Sums of squares for the gap of a 6-state chain with a matrix-product ground state

On an infinite chain with the states |0⟩, |1⟩, |2⟩, |3⟩, |4⟩, |5⟩, Ω has amplitudes ⋯A(s₁)A(s₂)⋯, where
A(0) = [[0,0,0], [1,0,0], [0,2,0]]
A(1) = [[0,2,0], [0,0,1], [0,0,0]]
A(2) = [[0,0,0], [3,0,0], [0,1,0]]
A(3) = [[0,2,0], [0,0,3], [0,0,0]]
A(4) = [[1,0,0], [0,−2,0], [0,0,−2]]
A(5) = [[1,0,0], [0,2,0], [0,0,−2]]
In H = Σhᵢ, each h projects 2 adjacent sites on the kernel of their density matrix in Ω. Bound the bulk gap Δ.

All bounds are rounded outwards (lower ones down, upper ones up). The percentage width comes from the printed bounds, as does the percentage after “at least”, which is rounded down.

The entries of A(s₁)A(s₂) give the 2-site states that occur in Ω:
(1,1): 2|10⟩ + 6|12⟩ + 2|30⟩ + 6|32⟩ + |44⟩ + |45⟩ + |54⟩ + |55⟩
(1,2): −4|14⟩ + 4|15⟩ − 4|34⟩ + 4|35⟩ + 2|41⟩ + 2|43⟩ + 2|51⟩ + 2|53⟩
(1,3): 2|11⟩ + 6|13⟩ + 2|31⟩ + 6|33⟩
(2,1): |04⟩ + |05⟩ + 3|24⟩ + 3|25⟩ − 2|40⟩ − 6|42⟩ + 2|50⟩ + 6|52⟩
(2,2): 2|01⟩ + 2|03⟩ + 2|10⟩ + |12⟩ + 6|21⟩ + 6|23⟩ + 6|30⟩ + 3|32⟩ + 4|44⟩ − 4|45⟩ − 4|54⟩ + 4|55⟩
(2,3): −2|14⟩ − 2|15⟩ − 6|34⟩ − 6|35⟩ − 2|41⟩ − 6|43⟩ + 2|51⟩ + 6|53⟩
(3,1): 2|00⟩ + 6|02⟩ + |20⟩ + 3|22⟩
(3,2): −4|04⟩ + 4|05⟩ − 2|24⟩ + 2|25⟩ − 4|40⟩ − 2|42⟩ − 4|50⟩ − 2|52⟩
(3,3): 2|01⟩ + 6|03⟩ + |21⟩ + 3|23⟩ + 4|44⟩ + 4|45⟩ + 4|54⟩ + 4|55⟩
They span 9 of 36 dimensions. Products of length 2 span all 3×3 matrices and 3 sites have exactly 9 zero-energy states. So on any longer stretch those differ only by their end indices, and Ω is the infinite chain's only one. The range of h, split into the parts P that it does not mix, is the orthogonal complement, spanned by these vectors:
P₁: |00⟩ + |20⟩ − |22⟩; |00⟩ − |02⟩ + |20⟩ + |22⟩; |00⟩ − 2|20⟩
P₂: |44⟩ − |55⟩; |45⟩ − |54⟩; |01⟩ + |12⟩ + |21⟩ − |23⟩ − |32⟩; |03⟩ − |21⟩ + |23⟩ + |30⟩ − |44⟩ − |55⟩; |01⟩ + |10⟩ − |12⟩ + |21⟩ − |23⟩ − |30⟩ + |32⟩; |01⟩ − |03⟩ + |10⟩ + |21⟩ + |23⟩ − |30⟩ − |44⟩ + |45⟩; 2|01⟩ − |21⟩ − |23⟩ + |44⟩ − |45⟩; |03⟩ + 2|10⟩ − |21⟩ + |23⟩ − |30⟩ − |45⟩ − |55⟩; |01⟩ + |03⟩ − 3|10⟩ − 2|30⟩ + 2|32⟩ − |45⟩ − |54⟩
P₃: |04⟩ + |25⟩ − |40⟩ + |42⟩; |05⟩ + |25⟩ + |42⟩ + |50⟩; |24⟩ − |25⟩ − |42⟩ − |52⟩; |04⟩ + |05⟩ − |24⟩ + |25⟩ + |40⟩; |04⟩ + |05⟩ + |42⟩ − |50⟩ + |52⟩; |04⟩ + |05⟩ − |24⟩ − |25⟩ − |40⟩ + |50⟩
P₄: |11⟩ − |31⟩; |13⟩ − |33⟩; 2|11⟩ − |13⟩ + |31⟩
P₅: |14⟩ − |15⟩ − |34⟩ + |35⟩; |14⟩ − |34⟩ − |41⟩ + |43⟩; |14⟩ + |35⟩ − |43⟩ + |51⟩; |15⟩ + |34⟩ − |41⟩ + |53⟩; |15⟩ − |35⟩ + |41⟩ − |51⟩; |34⟩ − |35⟩ + |41⟩ + |43⟩ + |51⟩ + |53⟩

The transfer map E(X) = ΣA(s)XA(s)ᵀ is [[2,8,0], [10,8,10], [0,5,8]] on X₁₁,X₂₂,X₃₃, [[0,8], [5,0]] on X₁₂,X₂₃ (likewise transposed) and −4 on X₁₃ (likewise transposed). From (x + 4)²(x − 18)(x² − 34)(x² − 40)² = 0 its top eigenvalue is λ = 18, with left eigenvector L = diag(5, 8, 8) and right R = diag(1, 2, 1). The next in modulus is 6.325, so the correlation length is 0.956.

One site has density matrix [[72,0,56,0,0,0], [0,48,0,64,0,0], [56,0,88,0,0,0], [0,64,0,112,0,0], [0,0,0,0,101,−27], [0,0,0,0,−27,101]]/522. A single mode Σₓe^(ikx)(Oₓ − ⟨O⟩)Ω is orthogonal to Ω, so Δ is at most its energy f/S, where f and S are the Fourier sums over all x of ⟨O₀†HOₓ⟩ and of the connected Cₓ = ⟨O₀†Oₓ⟩. Cₓ and S come from unrounded values. The 9 best distinct bounds from the |s⟩⟨t|, with k the best multiple of π/2 or π/3 for each O:
O | ⟨O⟩ | C₀, C₁, C₂ | f | k | S | Δ ≤
|2⟩⟨2| | 44/261 | 0.140, −0.0208, 0.00658 | 0.1501 − 0.02130 cos k | π | 0.2013 | 0.852
|2⟩⟨3| | 0 | 56/261, 8/261, −16/2349 | 0.251 + 0.0825 cos k | 2π/3 | 0.194 | 1.09
|2⟩⟨4| | 0 | 101/522, −20/2349, 2/261 | 0.220 − 0.0269 cos k | 0 | 0.192 | 1.01
|3⟩⟨0| | 0 | 4/29, 16/783, −32/7047 | 0.150 + 0.0340 cos k | π/2 | 0.147 | 1.03
|3⟩⟨2| | 0 | 44/261, 8/261, −16/2349 | 0.1744 + 0.04678 cos k | π/2 | 0.1816 | 0.961
|3⟩⟨4| | 0 | 101/522, 52/2349, 20/2349 | 0.2007 + 0.02272 cos k | 0 | 0.2634 | 0.849
|4⟩⟨0| | 0 | 4/29, 20/783, 4/783 | 0.170 + 0.0554 cos k | 0 | 428/2059 | 1.09
|4⟩⟨3| | 0 | 56/261, 52/2349, 20/2349 | 0.286 + 0.0434 cos k | 0 | 0.284 | 1.16
|4⟩⟨5| | −3/58 | 0.191, 0.0387, −0.00337 | 0.249 + 0.0627 cos k | 0 | 0.270 | 1.16
Optimizing a plane wave of one tensor B that replaces the A's on 1, 2 sites (45, 270 parameters, 0.1 s) gives Δ ≤ 0.232, 0.202 at k = 0, π.

Lower bounds. Let εₘ be the least nonzero level of m consecutive terms with open ends. Terms more than 1 apart commute, so their products are ≥ 0, and ‖h‖ ≤ 1. Squaring the block and adding its translates, as Knabe did, then gives Δ ≥ (mεₘ − 1)/(m − 1), which no length below makes positive. More flexibly, a semidefinite program makes Σᵢⱼhᵢhⱼ/(m − |i − j|) − γΣhᵢ/m + Y⊗1 − 1⊗Y ≥ 0 on the block, where Y acts on the excited states of m − 1 terms, within each class of strings that they connect. Over all translates Y cancels and only distant products are missing, so H² ≥ γH and Δ ≥ γ.
m | largest matrix | εₘ ≥ | unknowns in Y | γ | seconds
2 | 56 | 0.1055 | 99 | fails (≈ −0.12) | 0.08
3 | 304 | 0.1110 | 4217 | 0.164 | 22

What mattered at m = 3. Each version of that inequality is limited by a worst block state (uncertified), whose products at distance 0, 1, … add up to about the best γ, in units of its energy. With Y = 0 it has 47, 51, 2% of its energy on successive terms, whereas Y forces equal shares.
version | % of its energy in the leading parts of h | products by distance | γ
Y = 0 | P₄: 58, P₅: 24, P₂: 18 | 1.000, −1.339, 0.023 | none
no products beyond distance 1 | P₂: 41, P₅: 31, P₄: 14, P₃: 12, the rest: 2 | 1.000, −1.019 | none
full | P₅: 43, P₄: 34, P₂: 20, P₃: 3, the rest: <1 | 1.000, −0.923, 0.088 | 0.164
The best trial state puts ≈0, 10, 1, 45, 44% of its energy in P₁, P₂, P₃, P₄, P₅.

So 0.164 ≤ Δ ≤ 0.202, a width of 19% of the upper bound. The level ε₃ ≤ 0.1111, with 45, 51, 4% of its energy on successive terms, lies at least 32% below Δ: the ends put it inside the bulk gap. A ring of 5 sites has gap 0.212 (uncertified), but these bounds are for the infinite chain.